Replacing an exponential by a rational function for a Yukawa well in two dimensions

(a) A particle in two dimensions has H = −∇² + V with V = −8e^(−r)/r (ħ²/2m = 1). E₀ is its lowest energy with angular momentum ℓ = 1. Enclose E₀ using only rational arithmetic for the lower bound.
(b) As in (a), with V = −12e^(−r)/r.

Bounds are rounded outwards (lower ones down, upper ones up). Gaps and percentages come from the rounded numbers as printed.

(a) Writing ψ = re^(iθ)f(r) makes f a radial function in 4 dimensions, with ∇²f = f″ + 3f′/r and weight r³.

For real W(r), integrating ‖f′ + Wf‖² by parts gives H = A†A + U, with A = d/dr + W and U = V + div W − W², where div W = W′ + 3W/r (it is enough to treat f that vanish near r = 0). As A†A ≥ 0, E₀ ≥ inf U, and a number lies under U if the difference can be written with no negative term. Cutting the series of e^r makes the well deeper, so V may be replaced by a rational function under it.

With V ≥ −8/(r + r²) and W = 2(4r + 7)/(5(r + 1)),
  div W − W² = −2(32r³ + 52r² − 52r − 105)/(25r(r + 1)²)
  r(r + 1)²(U + 13/5) = r³/25 + 26r²/25 − 31r/25 + 2/5 = (961/1000)(r − 20/31)² + r³/25 + 79r²/1000 ≥ 0
so E₀ ≥ −13/5 = −2.6.

With V ≥ −8/(r + r² + r³/2) and W = (4r + 9)/(3(r + 1)),
  div W − W² = −(16r³ + 36r² − 21r − 81)/(9r(r + 1)²)
  r(r + 1)²(r² + 2r + 2)(U + 23/12) = 5r⁵/36 + r⁴/9 + 151r³/36 + 7r²/6 − 11r/2 + 2 = r(r − 1/2)²(5r²/36 + r/4 + 635/144) + (397/72)(r − 3/5)² + 41r/2880 + 3/200 ≥ 0
so E₀ ≥ −23/12 > −1.917.

Upper bound. With the true V, f = e^(−ar) has ⟨H⟩ = a² − (16a/3)(2a/(2a + 1))³, least near a = 2.26. For a = 7/3, E₀ ≤ 49/9 − (112/9)(14/17)³ = −7399/4913 < −1.506.

So −1.917 ≤ E₀ ≤ −1.506, a gap of 8.1% of the kinetic energy (5.05). Numerically (uncertified) E₀ ≈ −1.5355. On the same scale the lower bounds −2.600 and −1.917 miss it by 21% and 7.6%, and the upper by 0.58%.

(b) With V ≥ −12/(r + r²) and W = (17r + 25)/(6(r + 1)),
  div W − W² = −(289r³ + 544r² − 83r − 450)/(36r(r + 1)²)
  r(r + 1)²(U + 49/6) = 5r³/36 + 11r²/9 − 55r/36 + 1/2 = (r − 3/5)²(5r/36 + 25/18) + 4r/45 ≥ 0
so E₀ ≥ −49/6 > −8.167.

With V ≥ −12/(r + r² + r³/2) and W = (13r + 21)/(5(r + 1)),
  div W − W² = −(169r³ + 351r² − 29r − 315)/(25r(r + 1)²)
  r(r + 1)²(r² + 2r + 2)(U + 71/10) = 17r⁵/50 + 21r⁴/25 + 463r³/50 + 136r²/25 − 157r/25 + 6/5 = (r − 1/3)²(17r³/50 + 16r²/15 + 207r/25 + 54/5) + 124r³/75 + 28r²/675 ≥ 0
so E₀ ≥ −71/10 = −7.1.

Upper bound. With the true V, f = e^(−ar) has ⟨H⟩ = a² − 8a(2a/(2a + 1))³, least near a = 3.71. For a = 11/3, E₀ ≤ 121/9 − (88/3)(22/25)³ < −6.545.

So −7.100 ≤ E₀ ≤ −6.545, a gap of 4.0% of the kinetic energy (13.8). Numerically (uncertified) E₀ ≈ −6.5621. On the same scale the lower bounds −8.167 and −7.100 miss it by 12% and 3.9%, and the upper by 0.12%.